Raising a lower bound a few operators at a time: 6 electrons in 4 orbitals of CrO₃ with its Cr–O4 bond stretched to 1.85 Å, with one electron removed

CrO₃, trigonal planar at the metal, with its Cr–O4 bond stretched from 1.61 to 1.85 Å. It lies in the yz plane. Bond lengths in Å: Cr–O3 1.61. We keep 6 electrons in 4 localized RHF/def2-SVP orbitals, and freeze the other 42. Filled in the mean field: 1 = py(O4), 2 = πx(Cr–O4), 3 = πx(Cr–O3). Empty: 4 = πx*(Cr–O4).

Let a_p and b_p remove an up and a down electron from orbital p, and E_pq = a_p†a_q + b_p†b_q. Then H = Σ h_pq E_pq + ½ Σ (pq|rs) (E_pq E_rs − δ_qr E_ps) is defined by these rounded integrals, with h_pq = h_qp and (pq|rs) = (qp|rs) = (rs|pq). Any others are set to zero. That can drop small repulsion integrals. With that and the rounding, this H is only a model of the active space. Energies are in millihartree.
h11 = −2537, h22 = −2611, h33 = −2173, h44 = −2454, h23 = −3, h24 = −10, h34 = 105
(11|11) = 779, (11|22) = 337, (11|33) = 214, (11|44) = 614, (22|22) = 650, (22|33) = 350, (22|44) = 399, (33|33) = 553, (33|44) = 258, (44|44) = 610
(12|12) = 5, (13|13) = 2, (14|14) = 31, (23|23) = 12, (24|24) = 114, (34|34) = 36
(11|23) = 39, (11|24) = −127, (11|34) = −87, (22|24) = 136, (22|34) = −13, (33|23) = −34, (33|24) = 51, (33|34) = 72, (44|23) = 31, (44|24) = −90, (44|34) = −75
(12|13) = 3, (12|14) = −12, (13|14) = −6, (23|24) = −17, (23|34) = −13, (24|34) = 29

Here we take one electron away, and keep the same orbitals and geometry.

E₀ is the lowest energy of this finite-basis H for N↑ = 3 up and N↓ = 2 down electrons. Write u_p = a_p†a_p and d_p = b_p†b_p for the occupations. ⟨H⟩ is linear in the moments, the expectation values of normal-ordered products, which make up the reduced density matrices (RDMs). As H is real, we can take the state to be real, so that a product and its adjoint have the same moment. Minimizing ⟨H⟩ over all values of the moments that meet a chosen set of necessary conditions is a semidefinite program, and gives a lower bound (the variational 2-RDM method, or bootstrap).

The N-representability conditions that we impose are:
- Sum rules: ⟨(N↑ − 3)X⟩ = ⟨(N↓ − 2)X⟩ = 0, where X is 1, a_p†a_q or b_p†b_q.
- Box bounds: a product of occupations has a moment between 0 and 1, and any other moment is within ±0.5.
- ⟨A†A⟩ ≥ 0 for each single operator A that is a product of one or two creators or annihilators.
- The square O†O has ⟨O†O⟩ ≥ 0 for every real combination O of the operators in a chosen basis, so that their moment matrix ⟨A†B⟩ is positive semidefinite. It has a block for each way of changing N↑ and N↓: a†a (with b†b and 1), a†b, b†a, aa, ba, bb, a†a†, a†b†, b†b†, a, b, a† and b†. Complete blocks give the P (pair), Q (hole pair) and G (particle–hole) conditions.

This H is small enough to diagonalize, so we do that first. To make a trial state, we take the main kets of the exact lowest state, and optimize and round their amplitudes. This trial state, which we don't normalize, gives an upper bound. In its kets, pq creates the singlet pair a_p†b_q† + a_q†b_p†, pp creates a_p†b_p†, and a lone p creates a_p†.
ψ = 50|22 34 1⟩ − 45|22 33 1⟩ + 23|14 22 3⟩ + 20|24 33 1⟩ + 13|22 44 1⟩ + 11|33 44 1⟩ + 10|14 33 2⟩ − 9|23 44 1⟩ − 3|12 44 3⟩
Its energy is U ≈ −8709.548. The orbitals hold 1.00, 1.86, 1.38 and 0.76 electrons. By the gap we mean U minus the lower bound, and by a gain or loss a rise or fall of the lower bound. We also solve with complete blocks beforehand, and use that bound and E₀ to judge our progress and decide when to stop.

We start with these operators in the basis:
Complete blocks: a†a, a†b, b†a
The bound is then −8746.3.

At each step we look for single operators or small groups that would rule out the current minimizer, and shortlist them, mainly by cheap estimates that use ψ. We try each candidate by solving again, and keep the one that raises the bound most per operator. Those that we show or work through are picked afterwards: the winner, and a sample that favours large gains and violations. Choices are made before rounding, and ties or very near ties are broken arbitrarily. Gains, losses and computed bounds follow from the rounded gaps, so a very small gain or loss shows as zero. Moments, matrix entries, weights and other diagnostics are each rounded from unrounded values, so they can disagree in the last digits, or show as zero when small. Numbers are computed in floating point unless they are called proved. Proved bounds are rounded outwards, and the windows between them come from the printed numbers. By the minimizer we mean the optimal moments, taken near their analytic centre if they aren't unique.

The dual solution is a certificate: it writes ⟨H⟩ as the bound plus nonnegative terms, such as weighted squares. A term's slack is its value in ψ, so the slacks add up to the gap and show where the bound, or ψ, falls short. In a tight certificate, an operator's square can therefore have a large weight only if the operator nearly annihilates ψ. A certificate's split into squares isn't unique, so squares that we quote in different places can come from different splits. If a square averages to −v at the minimizer, forcing it up to zero should raise the bound by about kv²/2, where k is its stiffness. A new operator often gains more than that, since it allows other squares too. One extra solve gives the stiffness of every square: 1/k = gᵀ(∇²Φ)⁻¹g, where g is the gradient of that average with respect to the independent moments, and Φ = −μ Σ log det is the interior-point solver's barrier, summed over the blocks and scalar inequalities, at the central path's point with μ = gap/200.

Step 1. The gap is 36.8. We try 23 candidates, and show 10.
(a) The minimizer has ⟨a2†b2†b3a3⟩ = −0.09 (0.02 in ψ; coefficient 24 in ⟨H⟩, counting every term with this moment) and ⟨u2d2⟩ = 0.70 (0.88 in ψ). For A = a2†b2†, B = a3†b3† and C = a4†b4†,
⟨A†A⟩ = 1 − ⟨u2⟩ − ⟨d2⟩ + ⟨u2d2⟩ = 0
⟨A†B⟩ = ⟨a2†b2†b3a3⟩ = −0.09, ⟨B†B⟩ = 1 − ⟨u3⟩ − ⟨d3⟩ + ⟨u3d3⟩ = 0
⟨A†C⟩ = ⟨a2†b2†b4a4⟩ = −0.16, ⟨B†C⟩ = ⟨a3†b3†b4a4⟩ = −0.10, ⟨C†C⟩ = 1 − ⟨u4⟩ − ⟨d4⟩ + ⟨u4d4⟩ = 0.24
So O = A + 0.9B + 0.6C has ⟨O†O⟩ = −0.38, against 0.003 in ψ.
Adding a2†b2†, a3†b3† and a4†b4† would give the enlarged matrix the lowest eigenvalue −0.17, whose eigenvector's square has stiffness 660, which suggests a gain of 10. They gain 13.6.
(b) The minimizer has ⟨u2d2⟩ = 0.697 (0.88 in ψ), ⟨u2b2†b4⟩ = −0.095 (0.01 in ψ; coefficient 272 in ⟨H⟩), ⟨d4⟩ = 0.34 (0.18 in ψ), ⟨u2⟩ = 0.855, ⟨d2⟩ = 0.842, ⟨u2d4⟩ = 0.27 and ⟨b2†b4⟩ = −0.011. For O = a2†b2† + 0.7 a2†b4†,
⟨O†O⟩ = [1 − ⟨u2⟩ − ⟨d2⟩ + ⟨u2d2⟩] + 0.49[1 − ⟨u2⟩ − ⟨d4⟩ + ⟨u2d4⟩] + 1.4[⟨u2b2†b4⟩ − ⟨b2†b4⟩] = 0.000 + 0.037 − 0.118 = −0.081, against 0.0013 in ψ.
Adding a2†b2† and a2†b4† would give eigenvalue −0.056 and stiffness 6500, so we expect 10. They gain 10.1.
(c) The minimizer has ⟨a3†a4⟩ = −0.133 (−0.27 in ψ; coefficient 210 in ⟨H⟩), ⟨u3⟩ = 0.693 (0.60 in ψ), ⟨u2u4⟩ = 0.412 (0.50 in ψ), ⟨u4⟩ = 0.557, ⟨u2u3⟩ = 0.548 and ⟨u2a3†a4⟩ = −0.145. For O = a2†a3† + a2†a4†,
⟨O†O⟩ = [1 − ⟨u2⟩ − ⟨u3⟩ + ⟨u2u3⟩] + [1 − ⟨u2⟩ − ⟨u4⟩ + ⟨u2u4⟩] + 2[⟨u2a3†a4⟩ − ⟨a3†a4⟩] = 0.000 + 0.000 − 0.024 = −0.024, against 0 in ψ.
Adding a2†a3† and a2†a4† would give eigenvalue −0.013 and stiffness 2200, so we expect 0.2. They gain 0.2.
Gains from other candidates: b2b1, b3b1 and b4b1 → 0.0; a1†a3† and a1†a4† → 0.2; a2†b2† and a3†b3† → 2.4; a2†b4† and a3†b3† → 1.4; a2†b4† and a4†b4† → 0.2; a3†b3† and a3†b4† → 8.9; a3†b3† and a4†b3† → 8.4.
We keep a2†b2† and a2†b4†. To see why a2†b2† and a2†b4† go together, note that a2†b2†|33 44 1⟩ = −a2†b4†|24 33 1⟩. These kets have amplitudes 11 and 20 in ψ, so they cancel in a2†b2† + 0.55 a2†b4†. Its square averages to 0 in ψ, against 0.018 for a2†b2† alone. The new certificate has a2†b4† in the square of a2†b2† + 0.51 a2†b4†, with weight 241, and its cross terms with a2†b4† supply 246 of the coefficient 272 of ⟨u2b2†b4⟩ in ⟨H⟩.

Step 2. The gap is 26.65. We try 16 candidates, and show 8.
Terms with most slack, taking at most one from each block: the square of d3 + 0.45 u3 + 0.38 b3†b4 − 0.73 + … with weight 152 has 11; the square of a2†b4 + 0.87 a2†b3 − 0.69 a3†b3 − 0.69 a3†b4 + … with weight 18 has 3.1.
(a) The minimizer has ⟨a2†b2†b3a3⟩ = −0.073 (0.02 in ψ; coefficient 24 in ⟨H⟩), ⟨u3⟩ = 0.74 (0.60 in ψ), ⟨u2d2⟩ = 0.73 (0.88 in ψ), ⟨u2⟩ = 0.86, ⟨d2⟩ = 0.84, ⟨d3⟩ = 0.66 and ⟨u3d3⟩ = 0.40. For O = a3†b3† + 0.9 a2†b2†,
⟨O†O⟩ = [1 − ⟨u3⟩ − ⟨d3⟩ + ⟨u3d3⟩] + 0.81[1 − ⟨u2⟩ − ⟨d2⟩ + ⟨u2d2⟩] + 1.8⟨a2†b2†b3a3⟩ = 0.000 + 0.024 − 0.131 = −0.107, against 0.077 in ψ.
Adding a3†b3† would give eigenvalue −0.079 and stiffness 380, so we expect 1.2. It gains 1.31.
(b) The minimizer has ⟨u4a2†a3⟩ = −0.064 (−0.17 in ψ; coefficient 4 in ⟨H⟩), ⟨u3⟩ = 0.737 (0.60 in ψ), ⟨u2u4⟩ = 0.373 (0.50 in ψ), ⟨u2⟩ = 0.865, ⟨u4⟩ = 0.508, ⟨u3u4⟩ = 0.246 and ⟨a2†a3⟩ = −0.088. For O = a2†a4† − a3†a4†,
⟨O†O⟩ = [1 − ⟨u2⟩ − ⟨u4⟩ + ⟨u2u4⟩] + [1 − ⟨u3⟩ − ⟨u4⟩ + ⟨u3u4⟩] − 2[⟨u4a2†a3⟩ − ⟨a2†a3⟩] = 0.000 + 0.001 − 0.048 = −0.047, against 0 in ψ.
Adding a2†a4† and a3†a4† would give eigenvalue −0.024 and stiffness 1400, so we expect 0.40. They gain 0.65.
(c) The minimizer has ⟨u2d2⟩ = 0.727 (0.88 in ψ), ⟨u4d2⟩ = 0.39 (0.53 in ψ), ⟨a2†a4⟩ = −0.044 (−0.09 in ψ; coefficient −20 in ⟨H⟩), ⟨d2⟩ = 0.844 and ⟨d2a2†a4⟩ = −0.127. For O = a2†b2† + 0.9 a4†b2†,
⟨O†O⟩ = [1 − ⟨u2⟩ − ⟨d2⟩ + ⟨u2d2⟩] + 0.81[1 − ⟨u4⟩ − ⟨d2⟩ + ⟨u4d2⟩] + 1.8[⟨d2a2†a4⟩ − ⟨a2†a4⟩] = 0.018 + 0.031 − 0.149 = −0.100, against 0.001 in ψ.
Adding a4†b2† would give eigenvalue −0.058 and stiffness 3700, so we expect 6.2. It gains 9.27.
Gains from other candidates: a1†a2† and a1†a3† → 0.65; a1†a3† and a1†a4† → 0.04; a3†b2† → 0.20; a3†b3† and a4†b4† → 10.72; a4†b3† → 0.22.
We keep a4†b2†, which puts a pair into πx(Cr–O4) and πx*(Cr–O4). Since a4†b2† puts an electron into the nearly full πx(Cr–O4), it nearly annihilates ψ, and its square averages to only 0.015 there. The new certificate has a4†b2† in the square of a2†b2† + 0.45 a2†b4† + 0.39 a4†b2†, with weight 345, and its cross terms with a4†b2† supply all of the coefficient 272 of ⟨d2a2†a4⟩ in ⟨H⟩.

Step 3. The gap is 17.38. We try 16 candidates, and show 6.
Slack in each block or other part of the certificate, leaving out any that rounds to zero: single operators 0.7, a†a 11.7, a†b 4.3, b†a 0.5, a†b† 0.2.
(a) The minimizer has ⟨a2†b2†b4a4⟩ = −0.169 (−0.07 in ψ; coefficient 228 in ⟨H⟩), ⟨u2d2⟩ = 0.794 (0.88 in ψ), ⟨d4⟩ = 0.35 (0.18 in ψ), ⟨u2⟩ = 0.894, ⟨u4⟩ = 0.48, ⟨d2⟩ = 0.871 and ⟨u4d4⟩ = 0.09. For O = a2†b2† + 0.5 a4†b4†,
⟨O†O⟩ = [1 − ⟨u2⟩ − ⟨d2⟩ + ⟨u2d2⟩] + 0.25[1 − ⟨u4⟩ − ⟨d4⟩ + ⟨u4d4⟩] + ⟨a2†b2†b4a4⟩ = 0.029 + 0.065 − 0.169 = −0.075, against 0.019 in ψ.
Adding a4†b4† would give eigenvalue −0.069 and stiffness 2200, so we expect 5.2. It gains 6.74.
(b) The minimizer has ⟨a2†b2†b3a3⟩ = −0.08 (0.02 in ψ; coefficient 24 in ⟨H⟩) and ⟨u3⟩ = 0.76 (0.60 in ψ). For A = a3†b3† and B = a2†b2†,
⟨A†A⟩ = 1 − ⟨u3⟩ − ⟨d3⟩ + ⟨u3d3⟩ = 0
⟨A†B⟩ = ⟨a2†b2†b3a3⟩ = −0.08, ⟨B†B⟩ = 1 − ⟨u2⟩ − ⟨d2⟩ + ⟨u2d2⟩ = 0.03
So O = A + 0.8B has ⟨O†O⟩ = −0.11, against 0.070 in ψ.
Adding a3†b3† would give eigenvalue −0.10 and stiffness 920, so we expect 4.6. It gains 3.57.
(c) The minimizer has ⟨u2b2†b4⟩ = −0.09 (0.01 in ψ; coefficient 272 in ⟨H⟩) and ⟨u2b2†b3⟩ = −0.16 (−0.09 in ψ; coefficient 0 in ⟨H⟩). For A = a2†b2†, B = a2†b3† and C = a2†b4†,
⟨A†A⟩ = 1 − ⟨u2⟩ − ⟨d2⟩ + ⟨u2d2⟩ = 0.029
⟨A†B⟩ = −⟨b2†b3⟩ + ⟨u2b2†b3⟩ = −0.032, ⟨B†B⟩ = 1 − ⟨u2⟩ − ⟨d3⟩ + ⟨u2d3⟩ = 0.032
⟨A†C⟩ = −⟨b2†b4⟩ + ⟨u2b2†b4⟩ = −0.036, ⟨B†C⟩ = −⟨b3†b4⟩ + ⟨u2b3†b4⟩ = −0.010, ⟨C†C⟩ = 1 − ⟨u2⟩ − ⟨d4⟩ + ⟨u2d4⟩ = 0.05
So O = A + 0.8B + 0.7C has ⟨O†O⟩ = −0.039, against 0.0005 in ψ.
Adding a2†b3† would give eigenvalue −0.020 and stiffness 1200, so we expect 0.24. It gains 0.73.
Gains from other candidates: a1†b1† → 0.05; a3†b3† and a4†b4† → 10.89; a4†b3† → 1.17.
We keep a4†b4†, which puts a pair into πx*(Cr–O4). Note that a2†b2†|33 44 1⟩ = a4†b4†|22 33 1⟩. These kets have amplitudes 11 and −45 in ψ, so they cancel in a2†b2† + 0.24 a4†b4†. Its square averages to 0.00001 in ψ, against 0.018 for a2†b2† alone. The new certificate has a4†b4† in the square of a2†b2† + 0.48 a4†b4† − 0.17 a2†b4† − 0.1 a4†b2†, with weight 150, and its cross terms with a4†b4† supply 145 of the coefficient 228 of ⟨a2†b2†b4a4⟩ in ⟨H⟩.

Step 4. The gap is 10.64. We try 20 candidates, and show 9.
Slack by part: a†a 7.6, a†b 1.9, b†a 0.1, a†b† 1.0.
(a) The minimizer has ⟨a2†b2†b3a3⟩ = −0.06 (0.02 in ψ; coefficient 24 in ⟨H⟩) and ⟨u3⟩ = 0.72 (0.60 in ψ). For A = a3†b3†, B = a2†b2† and C = a4†b4†,
⟨A†A⟩ = 1 − ⟨u3⟩ − ⟨d3⟩ + ⟨u3d3⟩ = 0.00
⟨A†B⟩ = ⟨a2†b2†b3a3⟩ = −0.06, ⟨B†B⟩ = 1 − ⟨u2⟩ − ⟨d2⟩ + ⟨u2d2⟩ = 0.04
⟨A†C⟩ = ⟨a3†b3†b4a4⟩ = −0.09, ⟨B†C⟩ = ⟨a2†b2†b4a4⟩ = −0.11, ⟨C†C⟩ = 1 − ⟨u4⟩ − ⟨d4⟩ + ⟨u4d4⟩ = 0.31
So O = A + 0.9B + 0.5C has ⟨O†O⟩ = −0.19, against less than 0.001 in ψ.
Adding a3†b3† would give eigenvalue −0.095 and stiffness 740, so we expect 3.3. It gains 4.15.
(b) The minimizer has ⟨u3⟩ = 0.72 (0.60 in ψ). For A = a2†a3† and B = a3†a4†,
⟨A†A⟩ = 1 − ⟨u2⟩ − ⟨u3⟩ + ⟨u2u3⟩ = 0
⟨A†B⟩ = ⟨a2†a4⟩ − ⟨u3a2†a4⟩ = 0.007, ⟨B†B⟩ = 1 − ⟨u3⟩ − ⟨u4⟩ + ⟨u3u4⟩ = 0
So O = A − B has ⟨O†O⟩ = −0.014, against 0 in ψ.
Adding a2†a3† and a3†a4† would give eigenvalue −0.0073 and stiffness 4300, so we expect 0.11. They gain 0.12.
Gains from other candidates: b3b1 and b4b1 → 0.28; a1†a2† and a1†a4† → 0.12; a2†a3† and a2†a4† → 0.14; a2†a3†, a2†a4† and a3†a4† → 0.71; a2†a4† and a3†a4† → 0.11; a4†b3† → 1.67; b2†b3† and b2†b4† → 0.28.
We keep a3†b3†, which puts a pair into πx(Cr–O3). Note that a3†b3†|22 44 1⟩ = a4†b4†|22 33 1⟩. These kets have amplitudes 13 and −45 in ψ, so they cancel in a3†b3† + 0.29 a4†b4†. Its square averages to less than 0.00001 in ψ, against 0.025 for a3†b3† alone. The new certificate has a3†b3† in the square of a3†b3† + 0.29 a4†b4† + 0.17 a2†b2† + 0.06 a4†b2† + …, with weight 123, and its cross terms with a3†b3† supply all of the coefficient 72 of ⟨a3†b3†b4a4⟩ in ⟨H⟩.

Step 5. The gap is 6.49. We try 18 candidates, and show 8.
add | lowest eigenvector of the enlarged matrix | eigenvalue −v | eigenvector's square in ψ | k | kv²/2 | gain
a1†a2†, a1†a4† | 0.7 a1†a2† − 0.7 a1†a4† | −0.013 | 0 | 7100 | 0.60 | 0.59
a2†a3†, a3†a4† | 0.7 a2†a3† − 0.7 a3†a4† | −0.013 | 0 | 7100 | 0.60 | 0.59
a1†b1† | 0.7 a1†b1† + 0.5 a2†b2† + 0.4 a4†b4† − 0.3 a4†b2† + … | −0.017 | 0.0027 | 1500 | 0.22 | 0.48
a3†b2† | 0.6 a4†b2† − 0.6 a3†b2† + 0.5 a3†b3† − 0.1 a4†b4† + … | −0.019 | 0.0015 | 2000 | 0.36 | 0.65
a3†b2†, a4†b3† | 0.6 a3†b2† − 0.5 a4†b3† − 0.4 a3†b3† + 0.4 a4†b4† + … | −0.050 | <0.0001 | 1500 | 1.9 | 3.36
a3†b4† | 0.6 a2†b2† + 0.5 a4†b4† − 0.5 a3†b4† − 0.4 a3†b3† + … | −0.022 | 0.0018 | 2700 | 0.65 | 1.05
a4†b3† | 0.7 a2†b2† − 0.5 a4†b3† + 0.4 a4†b4† − 0.4 a3†b3† + … | −0.022 | 0.0013 | 1900 | 0.46 | 0.92
b2†b3†, b2†b4† | 0.9 b2†b3† − 0.4 b2†b4† | −0.0054 | 0.00010 | 2600 | 0.04 | 0.03
We keep a3†b2† and a4†b3†. Note that a4†b3†|22 34 1⟩ = −a4†b4†|22 33 1⟩ and a4†b3†|14 22 3⟩ = a4†b4†|22 33 1⟩. In ψ, |22 34 1⟩, |14 22 3⟩ and |22 33 1⟩ have amplitudes 50, 23 and −45, so they cancel in a4†b3† − 0.6 a4†b4†. Its square averages to 0 in ψ, against 0.11 for a4†b3† alone. The new certificate has a4†b3† in the square of a2†b2† − 0.87 a3†b3† + 0.68 a3†b2† − 0.41 a4†b3† + 0.26 a4†b4† + …, with weight 80, and its cross terms with a4†b3† supply 57 of the coefficient 144 of ⟨d3a3†a4⟩ in ⟨H⟩.

Step 6. The gap is 3.13. We try 11 candidates, and show 8.
Slack by part: a†a 2.55, a†b 0.47, a†b† 0.11.
(a) The minimizer has ⟨u2d2⟩ = 0.81 (0.88 in ψ) and ⟨d4⟩ = 0.217 (0.183 in ψ). For A = a2†b2†, B = a4†b4† and C = a3†b4†,
⟨A†A⟩ = 1 − ⟨u2⟩ − ⟨d2⟩ + ⟨u2d2⟩ = 0.031
⟨A†B⟩ = ⟨a2†b2†b4a4⟩ = −0.096, ⟨B†B⟩ = 1 − ⟨u4⟩ − ⟨d4⟩ + ⟨u4d4⟩ = 0.312
⟨A†C⟩ = ⟨a2†b2†b4a3⟩ = −0.070, ⟨B†C⟩ = −⟨a3†a4⟩ + ⟨d4a3†a4⟩ = 0.306, ⟨C†C⟩ = 1 − ⟨u3⟩ − ⟨d4⟩ + ⟨u3d4⟩ = 0.304
So O = A + B − 0.7C has ⟨O†O⟩ = −0.030, against 0.0001 in ψ.
Adding a3†b4† would give eigenvalue −0.017 and stiffness 4000, so we expect 0.58. It gains 0.86.
(b) The minimizer has ⟨u2d2⟩ = 0.81 (0.88 in ψ) and ⟨u2d3⟩ = 0.65 (0.71 in ψ). For A = a2†b2†, B = a2†b3† and C = a4†b2†,
⟨A†A⟩ = 1 − ⟨u2⟩ − ⟨d2⟩ + ⟨u2d2⟩ = 0.031
⟨A†B⟩ = −⟨b2†b3⟩ + ⟨u2b2†b3⟩ = 0.026, ⟨B†B⟩ = 1 − ⟨u2⟩ − ⟨d3⟩ + ⟨u2d3⟩ = 0.013
⟨A†C⟩ = −⟨a2†a4⟩ + ⟨d2a2†a4⟩ = −0.029, ⟨B†C⟩ = ⟨a2†b3†b2a4⟩ = 0.003, ⟨C†C⟩ = 1 − ⟨u4⟩ − ⟨d2⟩ + ⟨u4d2⟩ = 0.03
So O = A − B + 0.7C has ⟨O†O⟩ = −0.038, against 0.0006 in ψ.
Adding a2†b3† would give eigenvalue −0.025 and stiffness 3300, so we expect 1.0. It gains 1.92.
Gains from other candidates: a1†a2† and a1†a3† → 0.02; a1†a2† and a1†a4† → 0.68; a1†a3† and a1†a4† → 0.02; a2†a3†, a2†a4† and a3†a4† → 0.69; a2†a3† and a3†a4† → 0.68; a1†b1† → 0.57.
We keep a2†b3†, which puts a pair into πx(Cr–O4) and πx(Cr–O3). The operator a2†b3† − 0.4 a3†b3† puts an electron into the combination of orbitals φ2 − 0.4φ3 (where φ_p is orbital p), which already holds 0.99 up electrons. So its square averages to only 0.000094 in ψ, against 0.0053 for a2†b3† alone. The new certificate has a2†b3† in the square of a2†b2† + 0.77 a3†b3† − 0.49 a2†b3† − 0.1 a4†b3† + …, with weight 163, and its cross terms with a2†b3† supply −15 of the coefficient −20 of ⟨a2†a4⟩ in ⟨H⟩.

Step 7. The gap is 1.209. We try 14 candidates, and show 6.
Slack by part: a†a 0.88, a†b 0.16, a†b† 0.17.
add | eigenvector | −v | in ψ | k | kv²/2 | gain
b2b1, b3b1, b4b1 | 0.9 b4b1 − 0.3 b2b1 − 0.3 b3b1 | −0.0034 | 0.00024 | 12000 | 0.069 | 0.080
b2b1, b4b1 | b4b1 − 0.2 b2b1 | −0.0026 | 0.00044 | 10000 | 0.034 | 0.042
a2†a4†, a3†a4† | 0.7 a2†a4† + 0.7 a3†a4† | −0.0058 | 0 | 3400 | 0.057 | 0.061
a1†b1† | 0.7 a1†b1† − 0.4 a4†b2† + 0.4 a4†b4† + 0.2 a2†b2† + … | −0.0040 | 0.00003 | 5600 | 0.045 | 0.113
a3†b4† | 0.6 a2†b2† + 0.5 a4†b4† − 0.5 a3†b4† − 0.3 a3†b3† + … | −0.0093 | 0.00012 | 5500 | 0.24 | 0.605
b2†b3†, b2†b4†, b3†b4† | 0.9 b2†b3† − 0.3 b3†b4† + 0.3 b2†b4† | −0.0034 | 0.00024 | 12000 | 0.069 | 0.080
We keep a3†b4†, which puts a pair into πx(Cr–O3) and πx*(Cr–O4). The operator a3†b4† − 2.3 a2†b4† puts an electron into the combination of orbitals φ3 − 2.3φ2, which already holds 0.99 up electrons. So its square averages to only 0.0024 in ψ, against 0.37 for a3†b4† alone. The new certificate has a3†b4† in the square of a2†b2† − 0.83 a3†b3† + 0.68 a2†b3† − 0.38 a3†b4† + 0.3 a2†b4† + …, with weight 113, and its cross terms with a3†b4† supply 72 of the coefficient 144 of ⟨u3b3†b4⟩ in ⟨H⟩.

Step 8. The gap is 0.604. We try 13 candidates, and show 10.
Terms with most slack: the square of d1 + 0.85 u1 + 0.79 d4 − 0.97 + … with weight 143 has 0.37; the square of a2†b2† + 0.83 a3†b3† − 0.59 a3†b2† − 0.5 a2†b3† + … with weight 192 has 0.13.
(a) The minimizer has ⟨u3⟩ = 0.609 (0.596 in ψ) and ⟨u1u4⟩ = 0.477 (0.486 in ψ). For A = a1†a3† and B = a1†a4†,
⟨A†A⟩ = 1 − ⟨u1⟩ − ⟨u3⟩ + ⟨u1u3⟩ = 0
⟨A†B⟩ = −⟨a3†a4⟩ + ⟨u1a3†a4⟩ = 0.0023, ⟨B†B⟩ = 1 − ⟨u1⟩ − ⟨u4⟩ + ⟨u1u4⟩ = 0
So O = A − B has ⟨O†O⟩ = −0.0046, against 0 in ψ.
Adding a1†a3† and a1†a4† would give eigenvalue −0.0023 and stiffness 48000, so we expect 0.13. They gain 0.118.
(b) The minimizer has ⟨u1u4⟩ = 0.477 (0.486 in ψ) and ⟨u1u2⟩ = 0.815 (0.824 in ψ). For A = a1†a2† and B = a1†a4†,
⟨A†A⟩ = 1 − ⟨u1⟩ − ⟨u2⟩ + ⟨u1u2⟩ = 0
⟨A†B⟩ = −⟨a2†a4⟩ + ⟨u1a2†a4⟩ = 0.0030, ⟨B†B⟩ = 1 − ⟨u1⟩ − ⟨u4⟩ + ⟨u1u4⟩ = 0
So O = A − B has ⟨O†O⟩ = −0.0060, against 0 in ψ.
Adding a1†a2† and a1†a4† would give eigenvalue −0.0030 and stiffness 42000, so we expect 0.19. They gain 0.288.
(c) The minimizer has ⟨d1b2†b4⟩ = 0.0171 (0.010 in ψ; coefficient −230 in ⟨H⟩), ⟨d1d2⟩ = 0.086, ⟨d1d3⟩ = 0.017, ⟨d1d4⟩ = 0.0025, ⟨d1b2†b3⟩ = −0.036 and ⟨d1b3†b4⟩ = −0.0058. For O = b4b1 − 0.3 b2b1 − 0.3 b3b1,
⟨O†O⟩ = ⟨d1d4⟩ + 0.09⟨d1d2⟩ + 0.09⟨d1d3⟩ − 0.6⟨d1b2†b4⟩ − 0.6⟨d1b3†b4⟩ + 0.18⟨d1b2†b3⟩ = 0.00250 + 0.00774 + 0.00153 − 0.01026 + 0.00348 − 0.00648 = −0.00149, against 0.00012 in ψ.
Adding b2b1, b3b1 and b4b1 would give eigenvalue −0.0012 and stiffness 29000, so we expect 0.021. They gain 0.027.
Gains from other candidates: b2b1 and b4b1 → 0.009; a1†a2† and a1†a3† → 0.005; a1†a2†, a1†a3† and a1†a4† → 0.409; a2†a3† and a2†a4† → 0.118; a2†a3†, a2†a4† and a3†a4† → 0.409; a2†a3† and a3†a4† → 0.288; a1†b1† → 0.053.
We keep a1†a2† and a1†a4†.

With 11 operators added, the bound is −8709.864 and the gap is 0.316. We stop here, because little is left to gain in this way.

To judge what completing one block would gain, we can add up kv²/2 over the negative eigenvectors that it would have at the last minimizer:
block | lowest eigenvalue | Σ kv²/2 | gain
aa | 0.10 | 0 | 0.000
ba | 0.0047 | 0 | 0.000
bb | −0.00048 | 0.003 | 0.004
a†a† | −0.0029 | 0.17 | 0.121
a†b† | −0.0025 | 0.022 | 0.068
b†b† | −0.00048 | 0.003 | 0.004
Completing every block, which gives all of P, Q and G, would leave a gap of 0.117. Adding the T1 and T2 conditions as well, ⟨O†O + OO†⟩ ≥ 0 for every cubic O, would leave 0.047.

To see which of the first 7 choices still matter, we take each out of the final basis in turn:
operators | gain when added | loss if removed now
a2†b2†, a2†b4† | 10.1 | 15.74
a4†b2† | 9.27 | 5.09
a4†b4† | 6.74 | 5.94
a3†b3† | 4.15 | 6.40
a3†b2†, a4†b3† | 3.36 | 3.61
a2†b3† | 1.92 | 1.259
a3†b4† | 0.605 | 0.678

Call an orbital full if it holds over 1.5 electrons in ψ, empty if under 0.5, and otherwise half-full. This is what the bound loses when a whole class of operators is taken out of the basis, leaving aside the constant and any linear operators:
takes electrons from | puts them into | operators | loss
half-full | half-full | 36 | 737
full | half-full | 12 | 39.5
half-full | full | 12 | 123.5
full | full | 4 | 0.049
– | full, half-full | 5 | 17.27
– | half-full, half-full | 5 | 16.22
– | full, full | 1 | 14.54

The sum-of-squares certificate for the conditions that we chose, rounded to rational numbers and verified in exact arithmetic, proves E₀ ≥ −8709.865. These are some of its main squares:
weight | operator | slack
418 | a2†b2† + 0.39 a4†b2† + 0.37 a2†b4† − 0.16 a3†b2† + … | 0.017
235 | a3†b3† − 0.49 a2†b3† − 0.44 a3†b2† − 0.23 a2†b4† + … | 0.028
139 | d1 + 0.92 u1 + 0.78 d4 − 1.19 + … | 0.206
86 | a2†b4 − 0.45 a4†b3 + 0.43 a2†b3 − 0.33 a4†b2 + … | 0.023
75 | a3†b2† − 0.66 a2†b3† − 0.47 a2†b4† − 0.37 a4†b3† + … | 0.003
42 | a1†b1 − 0.65 a4†b4 + 0.27 a4†b2 + 0.25 a4†b3 + … | 0.017

With the trial state, we have proved −8709.865 ≤ E₀ ≤ −8709.548, a window of 0.317. Our earlier diagonalization gave E₀ ≈ −8709.596, so the lower bound is off by 0.269 and the upper by 0.048.